# Turning a rounded numerical certificate into a proof: one Cl–O σ bond and one lone pair of dichlorine monoxide

Dichlorine monoxide (Cl₂O, SMILES ClOCl, with its heavy atoms numbered from the left). Bond lengths in Å: O–Cl3 1.69. We keep 4 electrons in 3 localized RHF/cc-pVDZ orbitals, and freeze the other 38. Filled in the mean field: 1 = σ(O–Cl3), 2 = p(O). Empty: 3 = σ*(O–Cl3).

H = Σ h_pq E_pq + ½ Σ (pq|rs) (E_pq E_rs − δ_qr E_ps), where E_pq = a†_p↑ a_q↑ + a†_p↓ a_q↓. It is defined by these rounded integrals, in units of 10 millihartree, with h_pq = h_qp and (pq|rs) = (qp|rs) = (rs|pq). Any others are zero.
h11 = −274, h22 = −254, h33 = −184, h13 = −47
(11|11) = 70, (11|22) = 59, (11|33) = 58, (22|22) = 79, (22|33) = 51, (33|33) = 54
(12|12) = 4, (13|13) = 17, (23|23) = 2
(11|13) = 10, (22|13) = 20, (33|13) = 5
(12|23) = 3

Proved bounds are rounded outwards, and the gaps between them come from the printed numbers. Means, estimates and other approximate numbers below are rounded one at a time, so a list of them can miss its exact total in the last digit, and one that shows as zero may just be small.

Let E be the lowest energy of 4 electrons with total spin 0. A numerical solver can find a sum of squares that nearly equals H − L, but its output is inexact, so it proves nothing as it stands. The aim is to repair it while giving up as little of L as possible. We keep very few digits here, so that the cost of each step shows.

## A trial state

H is small enough to diagonalize numerically, so we use the ground state and its energy to choose a short trial state, allowing up to nine configurations and 30 determinants in all. For an upper bound, mix these configurations, where |220⟩ means a†_1↑ a†_1↓ a†_2↑ a†_2↓ acting on the vacuum, and so on:
φ1 = |220⟩
φ2 = |022⟩
The determinant |220⟩ has the energy −2·274 − 2·254 + 70 + 79 + 4·59 − 2·4 = −679. By the Slater–Condon rules, the lower triangle of ⟨φi|H + 679|φj⟩ is
φ1: 0
φ2: 17, 136
Take ψ = 50 φ1 − 6 φ2. Then ⟨ψ|H + 679|ψ⟩ = −5304 and ⟨ψ|ψ⟩ = 2536, so E ≤ −679 − 5304/2536 ≤ −681.09.

## The solver's answer

Let e_pqrs = E_pq E_rs − δ_qr E_ps, n_p = E_pp and T_pq = E_pq + E_qp, with numbers in place of subscripts, as in e1123, let N count the electrons, and let S² be the square of their total spin. P_pp = a_p↓ a_p↑ and P_pq = a_q↓ a_p↑ + a_p↓ a_q↑ remove singlet pairs. R_pq = (√2 a_q↑ a_p↑, a_q↓ a_p↑ + a_q↑ a_p↓, √2 a_q↓ a_p↓) removes a triplet pair. S_pq = ½ a_p† σ a_q, with σ the Pauli matrices, is a spin vector. Products of vectors are summed over their components. We give the solver a small penalty, refined over three runs, that favours using fewer operators. Here we let the solver use only one-electron operators and the adjoints of the P and R. The solver says that H − L ≈ Σ G_XY X†Y + Z, with L = −681.13, where
Z = (N − 4)(−143.5 + 33.7 n1 + 31.4 n2 + 28.2 n3 + 11 T13) + 0.9 S²
vanishes on the states in question. G should be positive semidefinite, which would make the first part a sum of squares. It has these blocks, shown by their lower triangles.

Block 1:
P11†: 3.9
P22†: 8.3, 17.5
P33†: 0.6, 1.3, 0.1
P13†: 0.8, 1.6, 0.1, 0.2

Block 2:
R13†: 14.2

Block 3:
n1: 0.1
E13: −1.6, 40.3
n2: −0.1, 1.9, 0.1
E31: −0.2, 5, 0.2, 0.6
n3: 0.1, −2.2, −0.1, −0.3, 0.1

Block 4:
E12: 0.1
E21: −1, 7.5
E23: 0.2, −0.9, 6.6
E32: 0, 0, 0.1, 0

Block 5:
S11: 0
S13: 0.1, 35.3
S22: 0, −1.6, 0.1
S31: 0, −4.3, 0.2, 0.5
S33: 0, 5.6, −0.2, −0.7, 0.9

Block 6:
S12: 0.2
S21: 1.5, 10.7
S23: −1.8, −13, 16
S32: 0, 0.2, −0.3, 0

## What is wrong with it

First, the identity isn't exact. To find the error ε = H − L − Z − Σ G X†Y, put everything in normal order, using
P_pr†P_qs = e_pqrs + e_psrq, halved for each P with two equal indices
R_pr†R_qs = e_pqrs − e_psrq
E_qp†E_rs = e_pqrs + δ_qr E_ps
S_qp†S_rs = ¾ δ_qr E_ps − ¼ e_pqrs − ½ e_psrq
The adjoints of P and R give the same two-electron terms, along with one-electron terms and constants from their commutators. An operator and its adjoint have the same mean in a real state, so we count them together. For example, here are a few coefficients in H, less those in Z and in each block that has them:
e1133: 58 − 61.45 − 0.2 − 14.2 − 0.2 + 17.9 = −0.15
e1331: 17 + 0.9 − 0.2 + 14.2 − 40.9 + 8.95 = −0.05
e1333: 10 − 22 − 0.2 + 5 + 7.35 = 0.15
e2233: 51 − 59.15 + 0.2 − 0.1 + 8 = −0.05
e2332: 2 + 0.9 − 6.6 − 0.2 + 4 = 0.1
Altogether,
ε = 0.03 + 0.025 E11 − 0.2 E13 + 0.1 E22 + 0.175 E33 − 0.075 e1111 + 0.15 e1113 − 0.15 e1133 − 0.05 e1212 + 0.025 e1221 − 0.1 e1223 − 0.05 e1313 + 0.1 e1322 − 0.05 e1331 + 0.15 e1333 − 0.05 e2233 + 0.05 e2323 + 0.1 e2332

Second, an optimal G has eigenvalues at zero, and rounding pushes some of them below it. The blocks' lowest eigenvalues, rounded down and checked exactly, are −0.046, 14.2, −0.057, −0.034, −0.048 and −0.038.

## The crudest repair

The mean of each E is at most 2 in size, and that of each e at most 4. Adding up the sizes of the coefficients gives ε ≥ 0.03 − 2·0.5 − 4·1.1 = −5.37. A block whose lowest eigenvalue is −η is at least −η Σ X†X, and each X†X is at most its largest eigenvalue:
block 1: Σ X†X ≤ 1 + 1 + 1 + 2 = 5
block 3: Σ X†X ≤ 4 + 2 + 4 + 2 + 4 = 16
block 4: Σ X†X ≤ 2 + 2 + 2 + 2 = 8
block 5: Σ X†X ≤ 0.75 + 1.5 + 0.75 + 1.5 + 0.75 = 5.25
block 6: Σ X†X ≤ 1.5 + 1.5 + 1.5 + 1.5 = 6
So E ≥ −681.13 − 5.37 − 5·0.046 − 16·0.057 − 8·0.034 − 5.25·0.048 − 6·0.038 = −688.394.

## Using the number of pairs

That allows every term of ε to be as bad as the limits of 2 and 4 permit, all at once, although its mean in ψ is only about 0.09. A better way is to treat ε like a Hamiltonian. For a fixed number of particles it is a constant plus a sum over pairs, with its one-particle part shared among each particle's partners. So it is at least that constant, plus the number of singlet pairs times the lowest singlet eigenvalue of that two-particle matrix, and the same for triplets. Here the electrons form 3 singlet and 3 triplet pairs, and the 2 holes 1 and 0. With the eigenvalues rounded down,
by electrons, ε ≥ 0.03 − 3·0.213 − 3·0.098 = −0.903
by holes, ε ≥ −0.47 + 0.236 = −0.234

The same method applies to the sum of the terms −η Σ X†X, whose mean in ψ is about −0.81. By electrons, it is at least −0.23 − 3·0.239 − 3·0.023 = −1.016. By holes, it is at least −0.684 − 0.175 = −0.859. So E ≥ −681.13 − 0.234 − 0.859 = −682.223.

## Letting the pair blocks absorb the errors

An error only matters in the directions where G is nearly zero. Elsewhere G can absorb it for nothing. The blocks of P and R are themselves a two-particle matrix for electrons, and those of their adjoints are one for holes. So add ε, and the terms −η Σ X†X of all the other blocks, to one of these before taking its lowest eigenvalues.
With blocks 1 and 2, by holes, the sum is at least −1.154 + 0.217 = −0.937.
So E ≥ −681.13 − 0.937 = −682.067.

## Raising only the cheap diagonal entries

Adding η to every diagonal entry of a block costs η times the mean of Σ X†X. It may be cheaper to raise only the entries that its negative directions need, and among those to prefer an X†X with a small mean in ψ.
In block 3 the means are about 3.94, 0.03, 4.00, 1.97 and 0.06. Adding 0.03 for n2, 0.09 for E31 and 0.06 for n3 makes it positive.
In block 4 the means are about 0.03, 0.00, 0.00 and 1.97. Adding 0.04 for E12 and 0.01 for E32 makes it positive.
In block 5 the means are about 0.00, 0.02, 0.00, 1.48 and 0.00. Adding 0.03 for S11, 0.04 for S22, 0.04 for S31 and 0.09 for S33 makes it positive.
In block 6 the means are about 0.02, 0.00, 0.00 and 1.48. Adding 0.09 for S12 and 0.03 for S32 makes it positive.
With these in place of the terms in η, the sum by holes is at least −0.83 + 0.154 = −0.676. So E ≥ −681.13 − 0.676 = −681.806.

## Writing out the squares instead

Another way to make a block positive is to write it as explicit squares. Complete the square on its largest diagonal entry, round the coefficients, and repeat until only rounding errors are left. Squares are positive however they are rounded, and what is left of the block joins ε.
block 3: 40.3|E13 − 0.04 n1 + 0.05 n2 + 0.12 E31 − 0.05 n3|²
block 4: 7.5|E21 − 0.13 E12 − 0.12 E23|² + 6.49|E23 + 0.01 E12 + 0.02 E32|²
block 5: 35.3|S13 − 0.05 S22 − 0.12 S31 + 0.16 S33|²
block 6: 16|S23 − 0.11 S12 − 0.81 S21 − 0.02 S32|² + 0.2|S21 + 0.37 S12 − 0.29 S32|²
With no terms in η, the sum by holes is then at least −0.32792 − 0.088 = −0.41592. So E ≥ −681.13 − 0.41592 = −681.54592.

## What each repair costs

| repair | loss from L, in millihartree |
| --- | --- |
| adding up the sizes | 72.6 |
| counting pairs | 10.9 |
| absorbing the errors | 9.37 |
| raising only the cheap entries | 6.76 |
| writing out the squares | 4.16 |

## Result

So, rounding outwards, −681.55 ≤ E ≤ −681.09 is proved for this Hamiltonian. The window is 0.46 wide (about 4.6 millihartree). Diagonalizing in floating point gives E ≈ −681.13, which isn't part of the proof.

# The same method for one Cl–O σ bond and one lone pair of dichlorine monoxide with its O–Cl3 bond stretched to 2.75 Å

Dichlorine monoxide (Cl₂O, SMILES ClOCl, with its heavy atoms numbered from the left), with its O–Cl3 bond stretched from 1.69 to 2.75 Å. We keep 4 electrons in 3 localized RHF/cc-pVDZ orbitals, and freeze the other 38. Filled in the mean field: 1 = σ(O–Cl3), 2 = p(O). Empty: 3 = σ*(O–Cl3).

H = Σ h_pq E_pq + ½ Σ (pq|rs) (E_pq E_rs − δ_qr E_ps), where E_pq = a†_p↑ a_q↑ + a†_p↓ a_q↓. It is defined by these rounded integrals, in units of 10 millihartree, with h_pq = h_qp and (pq|rs) = (qp|rs) = (rs|pq). Any others are zero.
h11 = −176, h22 = −231, h33 = −168, h13 = −52
(11|11) = 43, (11|22) = 45, (11|33) = 42, (22|22) = 81, (22|33) = 46, (33|33) = 43
(12|12) = 2, (13|13) = 20, (23|23) = 2
(11|13) = 6, (22|13) = 24, (33|13) = 7
(12|23) = 2

Let E be the lowest energy of 4 electrons with total spin 0.

## A trial state

H is small enough to diagonalize numerically, so we use the ground state and its energy to choose a short trial state, allowing up to nine configurations and 30 determinants in all. For an upper bound, mix these configurations, where |220⟩ means a†_1↑ a†_1↓ a†_2↑ a†_2↓ acting on the vacuum, and so on:
φ1 = |220⟩
φ2 = |022⟩
The determinant |220⟩ has the energy −2·176 − 2·231 + 43 + 81 + 4·45 − 2·2 = −514. By the Slater–Condon rules, the lower triangle of ⟨φi|H + 514|φj⟩ is
φ1: 0
φ2: 20, 20
Take ψ = 10 φ1 − 6 φ2. Then ⟨ψ|H + 514|ψ⟩ = −1680 and ⟨ψ|ψ⟩ = 136, so E ≤ −514 − 1680/136 ≤ −526.35.

## The solver's answer

Here we let the solver use only one-electron operators and the adjoints of the P and R. The solver says that H − L ≈ Σ G_XY X†Y + Z, with L = −526.38, where
Z = (N − 4)(−121.4 + 15.6 n1 + 33.9 n2 + 17.1 n3 + 13.1 T13) − 3.6 S²
vanishes on the states in question. G should be positive semidefinite, which would make the first part a sum of squares. It has these blocks, shown by their lower triangles.

Block 1:
P11†: 4.3
P22†: 2.4, 5.9
P33†: 2.7, 1.7, 1.7
P13†: −0.7, 1.9, −0.4, 1.3

Block 2:
P12†: 0.2
P23†: 0.2, 0.3

Block 3:
R13†: 4.3

Block 4:
n1: 1.1
E13: −3.9, 14
n2: −1, 3.7, 1
E31: −2.4, 8.7, 2.3, 5.3
n3: 1, −3.5, −0.9, −2.2, 0.9

Block 5:
E21: 0.4
E23: −0.6, 0.7

Block 6:
S12: 0
S21: 0.3, 8.6
S23: −0.3, −9.4, 10.3
S32: 0, 0.2, −0.2, 0

## What is wrong with it

First, the identity isn't exact.
For example, here are a few coefficients in H, less those in Z and in each block that has them:
e1122: 45 − 51.3 − 0.2 + 2 + 4.3 = −0.2
e1133: 42 − 34.5 − 1.3 − 4.3 − 2 = −0.1
e1331: 20 − 3.6 − 1.3 + 4.3 − 19.3 = 0.1
e2233: 46 − 52.8 − 0.3 + 1.8 + 5.15 = −0.15
e2332: 2 − 3.6 − 0.3 − 0.7 + 2.575 = −0.025
Altogether,
ε = −0.52 + 0.35 E11 + 0.3 E13 + 0.2 E22 + 0.275 E33 − 0.05 e1111 − 0.2 e1113 − 0.2 e1122 − 0.1 e1133 + 0.05 e1212 − 0.05 e1221 + 0.1 e1223 + 0.05 e1232 − 0.1 e1313 + 0.1 e1331 − 0.05 e2222 − 0.15 e2233 − 0.025 e2332 − 0.05 e3333

Second, an optimal G has eigenvalues at zero, and rounding pushes some of them below it. The blocks' lowest eigenvalues, rounded down and checked exactly, are −0.039, 0.043, 4.3, −0.091, −0.069 and −0.028.

## The crudest repair

Adding up the sizes of the coefficients gives ε ≥ −0.52 − 2·1.125 − 4·1.275 = −7.87. A block whose lowest eigenvalue is −η is at least −η Σ X†X, and each X†X is at most its largest eigenvalue:
block 1: Σ X†X ≤ 1 + 1 + 1 + 2 = 5
block 4: Σ X†X ≤ 4 + 2 + 4 + 2 + 4 = 16
block 5: Σ X†X ≤ 2 + 2 = 4
block 6: Σ X†X ≤ 1.5 + 1.5 + 1.5 + 1.5 = 6
So E ≥ −526.38 − 7.87 − 5·0.039 − 16·0.091 − 4·0.069 − 6·0.028 = −536.345.

## Using the number of pairs

That allows every term of ε to be as bad as the limits of 2 and 4 permit, all at once, although its mean in ψ is only about −0.23. A better way is to treat ε like a Hamiltonian. Here the electrons form 3 singlet and 3 triplet pairs, and the 2 holes 1 and 0. With the eigenvalues rounded down,
by electrons, ε ≥ −0.52 − 3·0.145 + 3·0.008 = −0.931
by holes, ε ≥ −1.02 + 0.544 = −0.476

The same method applies to the sum of the terms −η Σ X†X, whose mean in ψ is about −0.99. By electrons, it is at least −0.195 − 3·0.39 − 3·0.013 = −1.404. By holes, it is at least −1.092 − 0.035 = −1.127. So E ≥ −526.38 − 0.476 − 1.127 = −527.983.

## Letting the pair blocks absorb the errors

The blocks of P and R are themselves a two-particle matrix for electrons, and those of their adjoints are one for holes. So add ε, and the terms −η Σ X†X of all the other blocks, to one of these before taking its lowest eigenvalues.
With blocks 1, 2 and 3, by holes, the sum is at least −2.112 + 0.804 = −1.308.
So E ≥ −526.38 − 1.308 = −527.688.

## Raising only the cheap diagonal entries

In block 4 the means are about 2.94, 0.53, 4.00, 1.47 and 1.06. Adding 0.12 for E13, 0.11 for E31 and 0.07 for n3 makes it positive.
In block 5 the means are about 0.00 and 0.00. Adding 0.12 for E21 makes it positive.
In block 6 the means are about 0.40, 0.00, 0.00 and 1.10. Adding 0.04 for S12, 0.08 for S21 and 0.02 for S32 makes it positive.
With these in place of the terms in η, the sum by holes is at least −1.3 + 0.394 = −0.906. So E ≥ −526.38 − 0.906 = −527.286.

## Writing out the squares instead

block 4: 14|E13 − 0.28 n1 + 0.26 n2 + 0.62 E31 − 0.25 n3|²
block 5: 0.7|E23 − 0.86 E21|²
block 6: 10.3|S23 − 0.03 S12 − 0.91 S21 − 0.02 S32|²
With no terms in η, the sum by holes is then at least −0.3024 − 0.072 = −0.3744. So E ≥ −526.38 − 0.3744 = −526.7544.

## What each repair costs

| repair | loss from L, in millihartree |
| --- | --- |
| adding up the sizes | 99.7 |
| counting pairs | 16.0 |
| absorbing the errors | 13.1 |
| raising only the cheap entries | 9.06 |
| writing out the squares | 3.74 |

## Result

So, rounding outwards, −526.76 ≤ E ≤ −526.35 is proved for this Hamiltonian. The window is 0.41 wide (about 4.1 millihartree). Diagonalizing in floating point gives E ≈ −526.38, which isn't part of the proof.

# The same method for 4 electrons in 3 orbitals of dichlorine monoxide with its O–Cl3 bond stretched to 4.05 Å

Dichlorine monoxide (Cl₂O, SMILES ClOCl, with its heavy atoms numbered from the left), with its O–Cl3 bond stretched from 1.69 to 4.05 Å. Bond lengths in Å: Cl1–O 1.69. We keep 4 electrons in 3 localized RHF/cc-pVDZ orbitals, and freeze the other 38. Filled in the mean field: 1 = σ(O–Cl3), 2 = p(O). Empty: 3 = σ*(Cl1–O–Cl3).

H = Σ h_pq E_pq + ½ Σ (pq|rs) (E_pq E_rs − δ_qr E_ps), where E_pq = a†_p↑ a_q↑ + a†_p↓ a_q↓. It is defined by these rounded integrals, in units of 10 millihartree, with h_pq = h_qp and (pq|rs) = (qp|rs) = (rs|pq). Any others are zero.
h11 = −159, h22 = −225, h33 = −152, h13 = −58
(11|11) = 38, (11|22) = 42, (11|33) = 37, (22|22) = 81, (22|33) = 41, (33|33) = 36
(12|12) = 2, (13|13) = 22, (23|23) = 2
(11|13) = 6, (22|13) = 27, (33|13) = 7
(12|23) = 2

Let E be the lowest energy of 4 electrons with total spin 0.

## A trial state

H is small enough to diagonalize numerically, so we use the ground state and its energy to choose a short trial state, allowing up to nine configurations and 30 determinants in all. For an upper bound, mix these configurations, where |220⟩ means a†_1↑ a†_1↓ a†_2↑ a†_2↓ acting on the vacuum, and so on:
φ1 = |220⟩
φ2 = |022⟩
The determinant |220⟩ has the energy −2·159 − 2·225 + 38 + 81 + 4·42 − 2·2 = −485. By the Slater–Condon rules, the lower triangle of ⟨φi|H + 485|φj⟩ is
φ1: 0
φ2: 22, 8
Take ψ = 20 φ1 − 17 φ2. Then ⟨ψ|H + 485|ψ⟩ = −12648 and ⟨ψ|ψ⟩ = 689, so E ≤ −485 − 12648/689 ≤ −503.35.

## The solver's answer

Here we let the solver use only one-electron operators and the adjoints of the P and R. The solver says that H − L ≈ Σ G_XY X†Y + Z, with L = −503.38, where
Z = (N − 4)(−119.5 + 16.1 n1 + 29.3 n2 + 15.7 n3 + 16.7 T13) + 0.2 S²
vanishes on the states in question. G should be positive semidefinite, which would make the first part a sum of squares. It has these blocks, shown by their lower triangles.

Block 1:
P11†: 1.2
P22†: 2, 18.2
P33†: 1, 2, 0.8
P13†: −0.6, 2, −0.4, 0.8

Block 2:
P12†: 1.2
P23†: 0.6, 0.3

Block 3:
n1: 2.4
E13: −5.5, 12.6
n2: −2.3, 5.3, 2.2
E31: −4.6, 10.5, 4.4, 8.8
n3: 2.2, −5, −2.1, −4.2, 2

Block 4:
E21: 1
E23: 1.4, 1.9

## What is wrong with it

First, the identity isn't exact.
For example, here are a few coefficients in H, less those in Z and in each block that has them:
e1111: 19 − 15.95 − 0.6 − 2.4 = 0.05
e1122: 42 − 45.3 − 1.2 + 4.6 = 0.1
e1133: 37 − 31.7 − 0.8 − 4.4 = 0.1
e1333: 14 − 33.4 + 0.8 + 18.4 = −0.2
e2222: 40.5 − 29.15 − 9.1 − 2.2 = 0.05
Altogether,
ε = 0.58 − 0.35 E11 − 0.25 E22 − 0.15 E33 + 0.05 e1111 + 0.1 e1122 + 0.1 e1133 − 0.2 e1333 + 0.05 e2222 + 0.05 e3333

Second, an optimal G has eigenvalues at zero, and rounding pushes some of them below it. The blocks' lowest eigenvalues, rounded down and checked exactly, are −0.063, 0, −0.029 and −0.021.

## The crudest repair

Adding up the sizes of the coefficients gives ε ≥ 0.58 − 2·0.75 − 4·0.55 = −3.12. A block whose lowest eigenvalue is −η is at least −η Σ X†X, and each X†X is at most its largest eigenvalue:
block 1: Σ X†X ≤ 1 + 1 + 1 + 2 = 5
block 3: Σ X†X ≤ 4 + 2 + 4 + 2 + 4 = 16
block 4: Σ X†X ≤ 2 + 2 = 4
So E ≥ −503.38 − 3.12 − 5·0.063 − 16·0.029 − 4·0.021 = −507.363.

## Using the number of pairs

That allows every term of ε to be as bad as the limits of 2 and 4 permit, all at once, although its mean in ψ is only about −0.02. A better way is to treat ε like a Hamiltonian. Here the electrons form 3 singlet and 3 triplet pairs, and the 2 holes 1 and 0. With the eigenvalues rounded down,
by electrons, ε ≥ 0.58 − 3·0.179 − 3·0.134 = −0.359
by holes, ε ≥ 0.18 − 0.342 = −0.162

The same method applies to the sum of the terms −η Σ X†X, whose mean in ψ is about −0.35. By electrons, it is at least −0.315 − 3·0.153 + 3·0.048 = −0.63. By holes, it is at least −0.348 − 0.068 = −0.416. So E ≥ −503.38 − 0.162 − 0.416 = −503.958.

## Letting the pair blocks absorb the errors

The blocks of P and R are themselves a two-particle matrix for electrons, and those of their adjoints are one for holes. So add ε, and the terms −η Σ X†X of all the other blocks, to one of these before taking its lowest eigenvalues.
With blocks 1 and 2, by holes, the sum is at least −0.168 − 0.2 = −0.368.
So E ≥ −503.38 − 0.368 = −503.748.

## Raising only the cheap diagonal entries

In block 3 the means are about 2.32, 0.84, 4.00, 1.16 and 1.68. Adding 0.02 for n1, 0.07 for E13, 0.03 for n2 and 0.02 for n3 makes it positive.
In block 4 the means are about 0.00 and 0.00. Adding 0.04 for E21 makes it positive.
With these in place of the terms in η, the sum by holes is at least −0.1 − 0.205 = −0.305. So E ≥ −503.38 − 0.305 = −503.685.

## Writing out the squares instead

block 3: 12.6|E13 − 0.44 n1 + 0.42 n2 + 0.83 E31 − 0.4 n3|²
block 4: 1.9|E23 + 0.74 E21|²
With no terms in η, the sum by holes is then at least 0.08944 − 0.138 = −0.04856. So E ≥ −503.38 − 0.04856 = −503.42856.

## What each repair costs

| repair | loss from L, in millihartree |
| --- | --- |
| adding up the sizes | 39.8 |
| counting pairs | 5.78 |
| absorbing the errors | 3.68 |
| raising only the cheap entries | 3.05 |
| writing out the squares | 0.486 |

## Result

So, rounding outwards, −503.43 ≤ E ≤ −503.35 is proved for this Hamiltonian. The window is 0.08 wide (about 0.80 millihartree). Diagonalizing in floating point gives E ≈ −503.38, which isn't part of the proof.